Local-energy lower bounds in the ¹S sector of charges −1, −1, +5 with masses 1, 1, 3

Particles 1, 2 and 3 have charges −1, −1, +5 and masses 1, 1, 3, and move in continuous space. The first two are identical, with spin ½. With ħ = 1,
H = p₁²/2 + p₂²/2 + p₃²/6 − 5/r₁ − 5/r₂ + 1/r₁₂,
where r₁ and r₂ are measured from particle 3 and p₃ = −p₁ − p₂.
The ¹S sector has L = 0, even parity and symmetry in the positions of 1 and 2. Its continuum starts at E∞ = −9.375, the 1s energy of the pair (1, 3), whose reduced mass is 0.75. Bound the bottom E₁ of its spectrum from below without knowing any higher level, with gaps relative to the binding energy B = E∞ − E₁.

Bounds and the final range are rounded outwards (lower ends down, upper ends up). Gaps come from the printed numbers.

Barta's inequality. Take φ = exp(−S), which needn't be normalizable. Writing ψ = φf gives ⟨H⟩ = ∫ |φ|² Σᵢ|∇ᵢf|²/(2mᵢ) + ⟨Hφ/φ⟩, so E₁ is at least the infimum of the local energy Hφ/φ = V + Σᵢ(ΔᵢS − |∇ᵢS|²)/(2mᵢ). The poles of the potential V cancel if S's slope in each distance is exactly that pair's reduced mass times its attraction, here 0.75 × 5 and −0.5 × 1. That gives S₀ = 3.75r₁ + 3.75r₂ − 0.5r₁₂ and, with θᵢ the angle at particle i,
Hφ/φ = −19 + 1.875 cos θ₁ + 1.875 cos θ₂ − 4.6875 cos θ₃.
This is least on a straight line, since a stationary triangle would need all three cosines' coefficients to share a strict sign. With particle 1, 2 or 3 in the middle it is −23.6875, −23.6875 or −10.5625, so E₁ ≥ −23.6875. Dropping the repulsion and p₃² gives −25, which is worse. From above, 154 Hylleraas terms give E₁ ≤ −16.61380, which sets the scale B ≈ 7.239.

Cubic corrections. Take S = S₀ + P/(ℓ² + r₁² + r₂²) with ℓ = 0.6, where the cubic P leaves those slopes unchanged wherever two particles meet. Hφ/φ is concave in P, so the best P solves a convex problem. Its terms were dropped one at a time, always the one least missed on a sample of triangles. The table admits them in the reverse order, and gives the best bound so far:
term added | E₁ ≥ | gap/B
r₁₂² | −23.6875 | 0.98
(r₁³ + r₂³) | −20.29 | 0.51
(r₁ + r₂)(r₁r₂ − r₁₂²) | −19.51 | 0.40
[r₁r₂(r₁ + r₂ − r₁₂) + r₁₂(r₁² + r₂²)/2] | −19.34 | 0.38
r₁₂³ | −18.64 | 0.28
(r₁² + r₂²) | −18.44 | 0.25
With all the terms, ℓ = 0.1 gives −19.62, ℓ = 0.3 gives −18.87, ℓ = 1 gives −18.49 and ℓ = 3 gives −19.55.

Certificates. Clearing denominators turns Hφ/φ − E into a polynomial of degree 11, and its Bernstein coefficients are checked to be nonnegative on boxes of size and shape that cover all triangles, however large. With P's coefficients rounded, which can cost a little,
P = 0.47r₁₂² − (r₁³ + r₂³) proves E₁ ≥ −20.32;
P = 0.44r₁₂² − 0.64(r₁³ + r₂³) − 0.14(r₁ + r₂)(r₁r₂ − r₁₂²) proves E₁ ≥ −19.55;
P = 0.21(r₁² + r₂²) + 0.35r₁₂² − 0.96(r₁³ + r₂³) − 0.24r₁₂³ − 0.48(r₁ + r₂)(r₁r₂ − r₁₂²) + 0.54[r₁r₂(r₁ + r₂ − r₁₂) + r₁₂(r₁² + r₂²)/2] proves E₁ ≥ −18.44. On a few triangles, the local energy of S₀ compares as follows with that for the last P, whose three parts use the unrounded slopes:
r₁, r₂, r₁₂ | Hφ/φ for S₀ | S's three slopes | V | terms linear in S | quadratic term | Hφ/φ
0.2, 0.4, 0.2 | −23.7 | 3.72, 3.32, −0.0764 | −32.5 | 35.1 | −20.7 | −18.1
0.2, 0.4, 0.6 | −10.6 | 3.72, 3.26, 0.424 | −35.8 | 35.2 | −15.4 | −16.0
0.4, 0.6, 0.8 | −14.9 | 3.44, 2.93, 0.498 | −19.6 | 17.3 | −15.5 | −17.8
0.6, 0.8, 1 | −16.4 | 3.29, 2.83, 0.481 | −13.6 | 11.6 | −14.9 | −16.9
0.8, 1, 0.2 | −23.7 | 3.46, 3.09, −0.266 | −6.3 | 7.5 | −18.1 | −16.9
1.2, 1.6, 2 | −16.4 | 3.28, 2.74, 0.403 | −6.8 | 5.6 | −14.0 | −15.2

What holds the cubic bound down at ℓ = 0.6. The dual optimum (uncertified) is a distribution over the triangles where Hφ/φ is least, here with r₁ ≤ r₂. Each row merges nearby triangles and shows the heaviest:
weight | r₁, r₂, r₁₂
53% | 0.405, 0.408, 0.654
19% | ≈ 0, 0.383, 0.383 (flat)
18% | infinitely large, as 0.56 : 1.00 : 0.44 (flat)
10% | 0.233, 0.242, 0.009 (flat)
< 1% | all others

Higher degrees. Take S = S₀ + P/(ℓ² + r₁² + r₂²)ⁿ, with P of degree 2n + 1 and ℓ from a coarse scan:
n | coefficients | ℓ | E₁ ≥ | gap/B | seconds
1 | 6 | 0.6 | −18.44 | 0.25 | 0.3
2 | 23 | 0.6 | −16.88 | 0.037 | 2
3 | 55 | 0.4 | −16.6634 | 0.0069 | 8
4 | 106 | 0.4 | −16.62323 | 0.0013 | 30
So −16.62323 ≤ E₁ ≤ −16.61380. The binding energy lies between 7.23880 and 7.24823.